Ground-state conditions that use the Hamiltonian: 8 electrons in 6 orbitals of difluorocarbene with its C–F3 bond stretched to 3.20 Å

Difluorocarbene (CF₂, SMILES F[C]F, with its heavy atoms numbered from the left), with its C–F3 bond stretched from 1.30 to 3.20 Å. It lies in the xy plane. We keep 8 electrons in 6 localized RHF/6-31G* orbitals, and freeze the other 16. Filled in the mean field: 1 = s(C), 2 = σ(C–F3), 3 = p(F3), 4 = pz(F3). Empty: 5 = pz(C), 6 = σ*(C–F3).

H = Σ h_pq E_pq + ½ Σ (pq|rs)(E_pq E_rs − δ_qr E_ps), where E_pq = a_p†a_q + b_p†b_q, and a and b annihilate up and down electrons. Our bounds are for this finite model, defined by these rounded integrals, with h_pq = h_qp, (pq|rs) = (qp|rs) = (rs|pq) and all others zero. All energies are in millihartree.
h11 = −2584, h22 = −4064, h33 = −4483, h44 = −4483, h55 = −2177, h66 = −2603, h12 = −43, h13 = 1, h16 = −128, h23 = 1, h26 = 828, h36 = −2, h45 = 42
(11|11) = 659, (11|22) = 232, (11|33) = 165, (11|44) = 165, (11|55) = 569, (11|66) = 509, (22|22) = 652, (22|33) = 677, (22|44) = 677, (22|55) = 221, (22|66) = 325, (33|33) = 884, (33|44) = 796, (33|55) = 160, (33|66) = 274, (44|44) = 884, (44|55) = 160, (44|66) = 274, (55|55) = 591, (55|66) = 479, (66|66) = 496
(12|12) = 16, (15|15) = 105, (16|16) = 89, (23|23) = 35, (24|24) = 35, (25|25) = 4, (26|26) = 145, (34|34) = 44, (36|36) = 7, (46|46) = 7, (56|56) = 24
(11|12) = −5, (11|16) = −3, (11|23) = −1, (11|26) = 139, (11|45) = 6, (22|12) = 6, (22|16) = 22, (22|26) = −186, (22|45) = −8, (33|12) = 5, (33|16) = 21, (33|26) = −229, (33|36) = 1, (33|45) = −12, (44|12) = 5, (44|16) = 21, (44|26) = −229, (44|36) = 1, (44|45) = −13, (55|16) = 2, (55|26) = 128, (55|45) = 6, (66|12) = 2, (66|16) = 8, (66|26) = 79, (66|45) = 2
(12|16) = 38, (12|26) = −1, (14|15) = 2, (15|24) = 1, (15|25) = 1, (15|56) = 2, (16|26) = −5, (23|36) = −16, (24|46) = −16, (24|56) = 1, (25|56) = 10, (26|45) = 6, (34|35) = −1

We want to raise a lower bound on the energy E of the lowest singlet by using that it is an eigenstate, and not just any state. The variational 2-RDM (two-electron reduced density matrix) lower bound, or bootstrap, is a semidefinite program. Its unknowns are the one- and two-body moments (expectation values), and it minimizes ⟨H⟩ under conditions that the true state meets. The moments that it finds, the minimizer, need not be those of any state. They can be taken real, and averaged over spin rotations and the changes of orbitals' signs that leave H unchanged. They obey the sum rules ⟨N⟩ = 8, ⟨E_pq N⟩ = 8⟨E_pq⟩ and ⟨S²⟩ = 0, with ⟨b_p†a_q S₊⟩ = 0 since S₊ = Σ a_p†b_p annihilates a singlet. The usual conditions are ⟨O†O⟩ ≥ 0 for every O that removes two electrons (the P condition), adds two (Q) or moves one (G), and each splits into a singlet and a triplet block by the spin of O. We first tried the removal, attachment and spin-flip conditions below on top of P, Q and G, with thresholds just under the exact ones, but together they closed under 1% of the gap. So, to give them more to do, we start with P and Q alone. At each step we try further conditions, going on to larger ones, up to a limit, if none gains much. We shortlist them by their results, and from that list keep the cheapest that gains at least three quarters as much as the best.

For orbital 1, say, α1 = a1†a1, β1 = b1†b1, α1′ = 1 − α1, n1 = E11, m1 = 2 − n1, S1 is its spin, and z1, s1 and d1 project on zero, single and double occupation. A configuration lists the number of electrons in each orbital. The upper bound comes from a trial state, here the lowest singlet eigenvector, at −17671.198. Its main configurations, with their weights rounded down, are 222200 49.8%, 212201 28.3%, 202202 17.9%, 022220 1.0%, 012221 0.61%, 221201 0.59%. Numbers are computed in floating point unless they are called proved. Proved bounds are rounded outwards. Unproved energies and gains can be off by 1 in their last digit, as we round them so that they add up. Working uses the printed numbers, an expectation value given without working uses the unrounded moments, and a 0 may be a small number rounded.

Erdahl's T1 condition is ⟨O†O + OO†⟩ ≥ 0 for any sum O of products of three annihilators. The three-body terms cancel.
If O takes the state into sectors whose energies are all at least E + Δ, then ⟨O†[H, O]⟩ ≥ Δ⟨O†O⟩. With O a combination of single annihilators (removal) or creators (attachment), this is a matrix condition on the two-body moments, as in the extended Koopmans theorem. For spin flips, O is a combination of the a_p†b_q, and we add the same inequality for O†, which cancels the three-body terms.

We need proved thresholds Δ. The trial state proves E ≤ −17671.198, and P, Q, G and all of T1 prove these bounds on the neighbouring sectors, all rounded outwards.
Removing an electron gives a doublet, at least −17343.247. So removal energies are at least −17343.247 − (−17671.198) ≥ 327.
Adding an electron gives a doublet, at least −17701.490. So attachment energies are at least −17701.490 − (−17671.198) ≥ −31.
Flipping a spin gives a triplet, at least −17665.644. So spin-flip energies are at least −17665.644 − (−17671.198) ≥ 5.

Step 1. P and Q give −17792.335, which leaves a gap of 121.137. We show a few of the moments, rounded, in units of 10⁻³. We mostly pick ones that differ a lot from the trial state's, or that a test below depends on.
moment | meaning | trial state | minimizer
n5 | electrons in pz(C) | 47 | 1000
n6 | electrons in σ*(C–F3) | 679 | 1029
S2·S4 | spin correlation of σ(C–F3) and pz(F3) | 0 | −161
S2·S5 | spin correlation of σ(C–F3) and pz(C) | 0 | −944
S4·S6 | spin correlation of pz(F3) and σ*(C–F3) | 0 | −920
E61 | an electron from s(C) to σ*(C–F3) | 45 | 165
E62 | an electron from σ(C–F3) to σ*(C–F3) | 210 | 16
Against the trial state, the minimizer changes the terms of H that move no electrons by +5.28. Among the others, it saves most on moving an electron from σ(C–F3) to σ*(C–F3) (−217.98).

The largest Δ at which each condition holds in the trial state is 346 for removal, −29 for attachment and 6 for spin flips, and in the minimizer 212, −21 and 0. That leaves out the eigenvectors of the right-hand side's matrix with eigenvalues under 0.0001.

At each step we search separately for broken removal, attachment and spin-flip inequalities, and reserve up to two numbered tests for them in this step, and up to one in each later step, even if other kinds of test promise more. To find the other numbered tests, we scan thousands of simple inequalities at the minimizer, and pick a few that it breaks, favouring short ones with a large estimated gain.

(1) This tests the energy of removing an electron from s(C), with O = b1. We write out the commutator's largest terms, with the moments as plain numbers, and add the others last.
⟨O†[H, O]⟩ = ⟨817 − 516.5 n5 − 464.5 n6 + 224 m2 + 165 m4 + 258.25 m1n5 + 232.25 m1n6 + …⟩ = 817 − 516.5(1) − 464.5(1.0291) + 224(0.9829) + 165(1) + 258.25(0.0775) + 232.25(0.0621) + (−4.65) ≈ 237.44
⟨O†O⟩ = ⟨1 − ½ m1⟩ = 0.9802
With Δ = 327, ⟨O†[H, O]⟩ − Δ⟨O†O⟩ = 237.44 − 327(0.9802) ≈ −83.09, which is impossible. The trial state gives 286.33. Mixing in 83.09/369.42 ≈ 22% of the trial state would repair it, so alone it can close at most that much of the gap.

(2) This tests the energy of flipping a spin in pz(F3) and pz(C), with O = a4†b4 + a5†b5.
⟨[O†, [H, O]]⟩ = ⟨(128/3) E64E42 + (56/3) S4·S6 + (280/3) S2·S4 − (80/3) E52E65 + 64 S5·S6 − (64/3) E62m4 + (32/3) S2·S5 + …⟩ = (128/3)(0.5137) + (56/3)(−0.9198) + (280/3)(−0.1615) − (80/3)(−0.5524) + 64(−0.1719) − (64/3)(−0.5143) + (32/3)(−0.944) + 13.65 ≈ 7.96
⟨O†O + OO†⟩ = ⟨m4 + n5 − 2 z4 − 2 d5 + (8/3) S4·S5⟩ = 2.9989
With Δ = 5, ⟨[O†, [H, O]]⟩ − Δ⟨O†O + OO†⟩ = 7.96 − 5(2.9989) ≈ −7.03, which is impossible. The trial state gives 0.01.

(3) X = 2 n5 + n6 − m1 − 2 takes integer values, so X² ≥ X.
⟨X⟩ = ⟨2 n5 + n6 − m1 − 2⟩ = 2(1000) + 1029 − 40 − 2000 = 989
⟨X²⟩ = ⟨4 + 5 m1 − 4 n5 − 3 n6 + 2 z1 + 8 d5 + 2 d6 − 4 m1n5 − 2 m1n6 + 4 n5n6⟩ = 4000 + 5(40) − 4(1000) − 3(1029) + 2(0) + 8(0) + 2(29) − 4(77) − 2(62) + 4(288) = −2109
⟨½X(X − 1)⟩ = ½(−2109) − ½(989) = −1549, which is impossible. The trial state gives 1796. So alone it can close at most 1549/3345 ≈ 46% of the gap.

T2 is like T1, but for products of a creator followed by two annihilators. Three sets in braces give the orbitals for each of O's three factors. Doublet or quartet limits O to that spin. We can ask that a few orbitals have a positive reduced density matrix, with only the electron numbers and spins that the other orbitals can complete. Its higher moments are new unknowns, shared with any other condition on those orbitals.
A condition's cost is its number of Lagrange multipliers: one for an equation or inequality, and r(r + 1)/2 for each spin block with r rows, which makes 2034 for P, Q and G. Its least eigenvalue is that of its matrix at the current minimizer, in the moments' units, with a row for each distinct product of operators. Its gain is the rise in the bound when we add it and solve again. A density matrix has a row for each allowed state. Higher moments are chosen to make the least eigenvalue as large as possible, even where kept conditions share them.
To search for good orbitals for a type of condition, we estimate the gains of many choices, solve with up to three of the most promising, and list the best. Other candidates may just take the orbitals of a numbered test. In all we solve with 12 conditions, and list 10.
condition | cost | least eigenvalue | gain
(2) alone | 1 | – | 1.600
(1) alone | 1 | – | 9.061
(3) alone | 1 | – | 11.589
removal energies ≥ 327 | 21 | – | 16.106
attachment energies ≥ −31 | 21 | – | 0.000
quartet T2 on {2,4,6}†{2,6}{5,6} | 45 | −487 | 41.531
density matrix of {1,5,6} | 91 | −60 | 20.437
triplet G | 666 | −500 | 3.229
singlet G | 666 | −1000 | 113.925
spin-flip energies ≥ 5 | 666 | – | 56.594
We keep singlet G, and the gap falls to 7.212.

Step 2. The unit is now 10⁻⁴.
moment | meaning | trial state | minimizer
n5 | electrons in pz(C) | 471 | 2182
z1 | s(C) empty | 218 | 504
S1·S5 | spin correlation of s(C) and pz(C) | 0 | 7
S2·S5 | spin correlation of σ(C–F3) and pz(C) | 0 | −1043
E61² | a pair from s(C) to σ*(C–F3) | −456 | −1618

(4) The spin of pz(C) can couple to s(C) only while that holds one electron, and S1·S5 is −¾ in a singlet and ¼ in a triplet. So S1·S5 ≥ −¾ s1.
⟨¾ s1 + S1·S5⟩ = ¾(−286) + 7 = −207.5, which is impossible. The trial state gives 34.

(5) W = S1·S4 − S1·S6 vanishes unless s(C) has an unpaired electron. If only orbital 4 has one too, W ≥ −¾, and if only 6 has, W ≥ −¼. If both have, W is 0 in the quartet and ±½√3 in the doublets. So, rounding down, W ≥ −⅞ s1.
⟨⅞ s1 + S1·S4 − S1·S6⟩ = ⅞(−286) + 0 − 107 ≈ −357, which is impossible. The trial state gives 41.

The stability condition is ⟨[O†, [H, O]]⟩ ≥ 0 for every combination O of the E_pq, which keeps N and S and so can't lower the energy.
condition | cost | least eigenvalue | gain
(4) alone | 1 | – | 2.013
(5) alone | 1 | – | 1.638
removal energies ≥ 327 | 21 | – | 0.000
attachment energies ≥ −31 | 21 | – | 0.010
(4) for every choice of orbitals | 30 | – | 3.146
quartet T2 on {1,2,6}†{1}{2,3,4} | 45 | −168 | 5.515
density matrix of {1,4,6} | 91 | −29 | 4.667
triplet G | 666 | −225 | 5.366
spin-flip energies ≥ 5 | 666 | – | 0.002
stability condition | 666 | – | 0.000
The last addition has cut the gain of removal energies ≥ 327 from 16.106 to 0.000. We keep quartet T2 on {1,2,6}†{1}{2,3,4}, and the gap falls to 1.697.

Step 3.
moment | meaning | trial state | minimizer
n5 | electrons in pz(C) | 471 | 766
z1 | s(C) empty | 218 | 266
S2·S5 | spin correlation of σ(C–F3) and pz(C) | 0 | −252
E61² | a pair from s(C) to σ*(C–F3) | −456 | −689
E61E12 | electrons from s(C) to σ*(C–F3) and from σ(C–F3) to s(C) | 39 | −300

(6) This tests the amplitude for moving an electron from σ(C–F3) to σ*(C–F3) with the T2 operators u = b1†a1a6, v = b1†a1a2 and w = b6†a2a6, writing (u,v) for ⟨u†v + vu†⟩.
(u,u) = ⟨α1β1′α6 + α1′β1α6′⟩ = ⟨α1′ − α1′β1′ − α1′α6 + β1′α6⟩ = 277 − 266 − 182 + 150 = −21, which is already impossible
(v,v) = ⟨α1β1′α2 + α1′β1α2′⟩ = ⟨β1′ − α1′β1′ + α1′α2′ − β1′α2′⟩ = 277 − 266 + 97 − 105 = 3
(w,w) = ⟨α2α6β6′ + α2′α6′β6⟩ = ⟨α6 − α2′α6 + α2′β6 − α6β6⟩ = 3326 − 3205 + 1864 − 1894 = 91
(u,v) = ⟨−a6†a2α1′ + a6†a2β1′⟩ = −(−62) + 25 = 87
(u,w) = ⟨−a1†b6†b1a2⟩ = 87
(v,w) = ⟨a1†b6†b1a6⟩ = 32
For O = 3u − 2v − w, (O,O) = 9(−21) + 4(3) + 91 − 12(87) − 6(87) + 4(32) = −1524, which is impossible. The trial state gives 185.

We solve with 9 conditions, and list 7.
condition | cost | least eigenvalue | gain
(6) alone | 1 | – | 0.786
removal energies ≥ 327 | 21 | – | 0.000
attachment energies ≥ −31 | 21 | – | 0.015
quartet T2 on {1,6}†{1,3,6}{2,3,6} | 78 | −122 | 1.227
density matrix of {1,2,6} | 91 | −19 | 1.270
triplet G | 666 | −157 | 0.921
spin-flip energies ≥ 5 | 666 | – | 0.067
The last addition has raised the gain of spin-flip energies ≥ 5 from 0.002 to 0.067. We keep quartet T2 on {1,6}†{1,3,6}{2,3,6}, and the gap falls to 0.470.

Step 4.
moment | meaning | trial state | minimizer
m1m2 | holes in s(C) times holes in σ(C–F3) | 322 | 123
m2n5 | holes in σ(C–F3) times electrons in pz(C) | 307 | 85
m4n5 | holes in pz(F3) times electrons in pz(C) | 57 | 153
E51² | a pair from s(C) to pz(C) | −2831 | −2875
E61² | a pair from s(C) to σ*(C–F3) | −456 | −602
Against the trial state, the minimizer changes the terms of H that move no electrons by −1.13. Among the others, it saves most on moving a pair from s(C) to σ*(C–F3) (−1.30), then a pair from s(C) to pz(C) (−0.46).

(7) This tests the amplitude for moving a pair from s(C) to pz(C) with the T1 operators u = a4a5b5 and v = a1b1a4.
(u,u) = ⟨α4α5β5 + α4′α5′β5′⟩ = ⟨α4′ − α4′α5 − α4′β5 + α5β5⟩ = 53 − 52 − 25 + 219 = 195
(v,v) = ⟨α1β1α4 + α1′β1′α4′⟩ = ⟨1 − α1′ − β1′ − α4′ + α1′β1′ + α1′α4′ + β1′α4′⟩ = 10000 − 252 − 252 − 53 + 231 + 20 + 20 = 9714
(u,v) = ⟨a5†b5†b1a1⟩ = −1437
For O = 7u + v, (O,O) = 49(195) + 9714 + 14(−1437) = −849, which is impossible. The trial state gives 36.

(8) This tests the amplitude for moving an electron from s(C) to σ(C–F3) with the T2 operators u = b2†a1a5, v = b1†a1a5 and w = b6†a1a5.
(u,u) = ⟨α1β2′α5 + α1′β2α5′⟩ = ⟨α1′ − α1′β2′ − α1′α5 + β2′α5⟩ = 252 − 41 − 225 + 13 = −1, which is already impossible
(v,v) = ⟨α1β1′α5 + α1′β1α5′⟩ = ⟨α1′ − α1′β1′ − α1′α5 + β1′α5⟩ = 252 − 231 − 225 + 221 = 17
(w,w) = ⟨α1α5β6′ + α1′α5′β6⟩ = ⟨α5 − α1′α5 + α1′β6 − α5β6⟩ = 259 − 225 + 73 − 46 = 61
(u,v) = ⟨b2†b1α1′ − b2†b1α5⟩ = 30 − 9 = 21
(u,w) = ⟨b6†b2α1′ − b6†b2α5⟩ = 36 − 22 = 14
(v,w) = ⟨b6†b1α1′ − b6†b1α5⟩ = −1 − 19 = −20
For O = 3u − 2v − w, (O,O) = 9(−1) + 4(17) + 61 − 12(21) − 6(14) + 4(−20) = −296, which is impossible. The trial state gives 40.

Braces limit O to some orbitals.
We solve with 18 conditions, and list 12. From a long list like this one we also drop some at random, but never the best of all.
condition | cost | least eigenvalue | gain
(8) alone | 1 | – | 0.010
(7) alone | 1 | – | 0.005
removal energies ≥ 327 | 21 | – | 0.000
attachment energies ≥ −31 | 21 | – | 0.000
T2 on {1,2,6}†{1}{5} | 27 | −21 | 0.016
T1 on {1,4,5} | 37 | −18 | 0.006
density matrix of {1,2,6} | 91 | −2.2 | 0.045
T1 on {1,2,5,6} | 220 | −21 | 0.072
density matrices of {1,2,6}, {1,4,5} and {1,5,6} | 273 | −3.2 | 0.194
quartet T2 on {1,2,4,5,6}†{1,4,5}{2,4,5} | 465 | −43 | 0.097
triplet G | 666 | −78 | 0.050
spin-flip energies ≥ 5 | 666 | – | 0.005
We keep the density matrices of {1,2,6}, {1,4,5} and {1,5,6}, and the gap falls to 0.276.

Step 5.
moment | meaning | trial state | minimizer
m4 | holes in pz(F3) | 57 | 101
m2n6 | holes in σ(C–F3) times electrons in σ*(C–F3) | 10383 | 10256
E61² | a pair from s(C) to σ*(C–F3) | −456 | −574
E62n5 | an electron from σ(C–F3) to σ*(C–F3), times electrons in pz(C) | 40 | −32
E52E65 | electrons from σ(C–F3) to pz(C) and from pz(C) to σ*(C–F3) | −20 | −49

(9) This tests the amplitude for moving an electron from σ(C–F3) to σ*(C–F3) with the T1 operators u = a1b5a6 and v = a1a2b5.
(u,u) = ⟨α1β5α6 + α1′β5′α6′⟩ = ⟨α1′ − α1′β5 − α1′α6 + β5α6⟩ = 248 − 210 − 105 + 73 = 6
(v,v) = ⟨α1α2β5 + α1′α2′β5′⟩ = ⟨β5 + α1′α2′ − α1′β5 − α2′β5⟩ = 264 + 63 − 210 − 73 = 44
(u,v) = ⟨a6†a2α1′ − a6†a2β5⟩ = 24 − (−19) = 43
For O = 2u − v, (O,O) = 4(6) + 44 − 4(43) = −104, which is impossible. The trial state gives 1.2.

We solve with 14 conditions, and list 11.
condition | cost | least eigenvalue | gain
(9) alone | 1 | – | 0.074
removal energies ≥ 327 | 21 | – | 0.000
attachment energies ≥ −31 | 21 | – | 0.000
T1 on {5}{1,2}{1,2,6} | 42 | −43 | 0.090
quartet T2 on {1,2,4,5,6}†{1,4,5}{2,4,5} | 465 | −13 | 0.031
quartet T2 on {1,2,4,5,6}†{1,5,6}{2,5,6} | 465 | −18 | 0.026
quartet T2 on {1,2,6}†{1,4,5,6}{2,4,5,6} | 465 | −18 | 0.026
spin-flip energies ≥ 5 | 666 | – | 0.000
triplet G | 666 | −11 | 0.011
T1 on {1,2,4,5,6} | 875 | −47 | 0.125
T2 on {1,2,5,6}†{1,5}{2,5,6} | 1200 | −17 | 0.041
We keep T1 on {1,2,4,5,6}, and the gap falls to 0.151.

How much does the threshold matter? The least spin-flip energy, from the sectors' lowest eigenvalues, is 6.1. We impose the spin-flip condition with several thresholds, valid or not.
Δ | bound at the start | with our other additions
−195 | −17791.940 | −17671.349
5 | −17735.741 | −17671.349
11 | −17695.497 | −17669.273
26 | −17663.120 | over 100 above the trial state
106 | over 100 above the trial state | over 100 above the trial state
From Δ = 11 on, a result lies above the trial state's −17671.198. So a threshold that is only guessed can give a false bound.

T2′ extends T2 by letting each of its two squares add its own single annihilators, on any of the same orbitals, to O.
Our five additions cost 1937. Leaving out each addition in turn would lose 33.736, 0.001, 0.000, 0.199 and 0.125. So quartet T2 on {1,6}†{1,3,6}{2,3,6} could now be dropped. For comparison, P, Q and G leave 1.846 alone, or 0.007 with all of T2′.

For the conditions that we kept, the Lagrange multipliers write H as a constant plus terms with nonnegative expectation values (a sum-of-squares certificate, too long to print). Rounding them and the trial state, checking in exact arithmetic and rounding the result outwards proves −17671.350 ≤ E ≤ −17671.198.
Evaluating the certificate in the trial state shows where the remaining gap is, rounded so as to add up: 0.001 in P, 0.049 in Q, 0.065 in singlet G, 0.025 in the density matrices of {1,2,6}, {1,4,5} and {1,5,6} and 0.011 in T1 on {1,2,4,5,6}. The other conditions have under 0.001 each.